Closed walks for free fermions on an open ladder of three rungs

Each site has one fermion mode, and the number of particles is free. Enclose the lowest eigenvalue E₀ of
  (a) H = (−c₁†c₂ − c₁†c₃ − c₂†c₄ − c₃†c₄ − c₃†c₅ − c₄†c₆ − c₅†c₆ + h.c.)
  (b) H = (−c₁†c₂ − 2c₁†c₃ − 2c₂†c₄ − c₃†c₄ − 2c₃†c₅ − 2c₄†c₆ − c₅†c₆ + h.c.)
  (c) H = (−2c₁†c₂ + c₁†c₃ + c₂†c₄ − 2c₃†c₄ + c₃†c₅ + c₄†c₆ − 2c₅†c₆ + h.c.)
  (d) H = (−c₁†c₂ − c₁†c₃ − c₂†c₄ − 2c₃†c₄ − c₃†c₅ − c₄†c₆ − c₅†c₆ + h.c.)

Bounds, including intermediate ones, are rounded outwards (lower ones down, upper ones up). Percentages come from the rounded numbers as printed.

(a) Let T be the one-particle matrix. Filling its negative levels gives E₀ = (tr T − S)/2, with S = tr |T|. S is bounded through the traces of powers of T, which are sums over closed walks. Here tr T = 0. Applied to each site's unit vector, T, T² and T³ give
  site 1 (and 2, 5, 6, in another order): (0, −1, −1, 0, 0, 0), (2, 0, 0, 2, 1, 0), (0, −4, −5, 0, 0, −3)
  site 3 (and 4): (−1, 0, 0, −1, −1, 0), (0, 2, 3, 0, 0, 2), (−5, 0, 0, −7, −5, 0)
Their squared norms add up to tr T² = 4·2 + 2·3 = 14, tr T⁴ = 4·9 + 2·17 = 70 and tr T⁶ = 4·50 + 2·99 = 398. By Hölder's inequality, √((tr T²)³/tr T⁴) ≤ S ≤ √(n tr T²) for n sites. That is √(14³/70) ≤ S ≤ √(6·14), or 6.2609 ≤ S ≤ 9.1652.

By the rows' sums of absolute values, every level has a size x between 0 and 3. Sum over the levels a polynomial that is nonnegative there, and whose only odd power is x:
  (x − 1)²(3 − x)(x + 5) = −x⁴ + 18x² − 32x + 15, so S ≤ (−70 + 18·14 + 15·6)/32 = 17/2 = 8.5
  (2x² − 6x + 3)²(2x² + 12x + 21) = 8x⁶ − 108x⁴ + 594x² − 648x + 189, so S ≤ (8·398 − 108·70 + 594·14 + 189·6)/648 = 2537/324 ≤ 7.8303
  x(x − 2)²(3 − x)(7x² + 49x + 100) = −7x⁶ + 131x⁴ − 1012x² + 1200x, so S ≥ (7·398 − 131·70 + 1012·14)/1200 = 973/150 ≥ 6.4866
Finally, E₀ = −S/2.

Hence −3.9152 ≤ E₀ ≤ −3.2433, a gap of 21% of the upper bound's depth below the spectrum's mean (at 0). Numerically (uncertified) E₀ ≈ −3.8284, so the upper bound has 87% of the slack.

(b) Here tr T = 0. Applied to each site's unit vector, T, T² and T³ give
  site 1 (and 2, 5, 6): (0, −1, −2, 0, 0, 0), (5, 0, 0, 4, 4, 0), (0, −13, −22, 0, 0, −12)
  site 3 (and 4): (−2, 0, 0, −1, −2, 0), (0, 4, 9, 0, 0, 4), (−22, 0, 0, −25, −22, 0)
So tr T² = 4·5 + 2·9 = 38, tr T⁴ = 4·57 + 2·113 = 454 and tr T⁶ = 4·797 + 2·1593 = 6374. By Hölder's inequality, √(38³/454) ≤ S ≤ √(6·38), or 10.9937 ≤ S ≤ 15.0997.

Now x ≤ 5:
  (x − 2)²(5 − x)(x + 9) = −x⁴ + 57x² − 196x + 180, so S ≤ (−454 + 57·38 + 180·6)/196 = 698/49 ≤ 14.2449
  (x² − 5x + 5)²(x² + 10x + 30) = x⁶ − 35x⁴ + 575x² − 1250x + 750, so S ≤ (6374 − 35·454 + 575·38 + 750·6)/1250 = 13.4672
  x(x − 3)²(5 − x)(11x² + 121x + 384) = −11x⁶ + 518x⁴ − 9531x² + 17280x, so S ≥ (11·6374 − 518·454 + 9531·38)/17280 = 308/27 ≥ 11.4074
Finally, E₀ = −S/2.

Hence −6.7336 ≤ E₀ ≤ −5.7037, a gap of 18% of the upper bound's depth below the spectrum's mean (at 0). Numerically E₀ ≈ −6.6569, so the upper bound has 93% of the slack.

(c) Here tr T = 0. Applied to each site's unit vector, T, T² and T³ give
  site 1 (and 2, 5, 6): (0, −2, 1, 0, 0, 0), (5, 0, 0, −4, 1, 0), (0, −14, 14, 0, 0, −6)
  site 3 (and 4): (1, 0, 0, −2, 1, 0), (0, −4, 6, 0, 0, −4), (14, 0, 0, −20, 14, 0)
So tr T² = 4·5 + 2·6 = 32, tr T⁴ = 4·42 + 2·68 = 304 and tr T⁶ = 4·428 + 2·792 = 3296. By Hölder's inequality, √(32³/304) ≤ S ≤ √(6·32), or 10.3821 ≤ S ≤ 13.8565.

Now x ≤ 4:
  (x − 2)²(4 − x)(x + 8) = −x⁴ + 44x² − 144x + 128, so S ≤ (−304 + 44·32 + 128·6)/144 = 13
  (2x² − 9x + 8)²(4x² + 36x + 97) = 16x⁶ − 456x⁴ + 6033x² − 11664x + 6208, so S ≤ (16·3296 − 456·304 + 6033·32 + 6208·6)/11664 = 9026/729 ≤ 12.3814
  x(x − 3)²(4 − x)(5x² + 50x + 147) = −5x⁶ + 188x⁴ − 3051x² + 5292x, so S ≥ (5·3296 − 188·304 + 3051·32)/5292 ≥ 10.7634
Finally, E₀ = −S/2.

Hence −6.1907 ≤ E₀ ≤ −5.3817, a gap of 15% of the upper bound's depth below the spectrum's mean (at 0). Numerically E₀ ≈ −6.0000, so the upper bound has 76% of the slack.

(d) Here tr T = 0. Applied to each site's unit vector, T, T² and T³ give
  site 1 (and 2, 5, 6): (0, −1, −1, 0, 0, 0), (2, 0, 0, 3, 1, 0), (0, −5, −9, 0, 0, −4)
  site 3 (and 4): (−1, 0, 0, −2, −1, 0), (0, 3, 6, 0, 0, 3), (−9, 0, 0, −18, −9, 0)
So tr T² = 4·2 + 2·6 = 20, tr T⁴ = 4·14 + 2·54 = 164 and tr T⁶ = 4·122 + 2·486 = 1460. By Hölder's inequality, √(20³/164) ≤ S ≤ √(6·20), or 6.9843 ≤ S ≤ 10.9545.

Now x ≤ 4:
  (2x − 3)²(4 − x)(x + 7) = −4x⁴ + 139x² − 363x + 252, so S ≤ (−4·164 + 139·20 + 252·6)/363 = 1212/121 ≤ 10.0166
  (2x² − 7x + 3)²(4x² + 28x + 55) = 16x⁶ − 320x⁴ + 2215x² − 2058x + 495, so S ≤ (16·1460 − 320·164 + 2215·20 + 495·6)/2058 = 3025/343 ≤ 8.8193
  x(x − 3)²(4 − x)(5x² + 50x + 147) = −5x⁶ + 188x⁴ − 3051x² + 5292x, so S ≥ (5·1460 − 188·164 + 3051·20)/5292 = 3124/441 ≥ 7.0839
Finally, E₀ = −S/2.

Hence −4.4097 ≤ E₀ ≤ −3.5419, a gap of 25% of the upper bound's depth below the spectrum's mean (at 0). Numerically E₀ ≈ −4.0000, so the upper bound has 53% of the slack.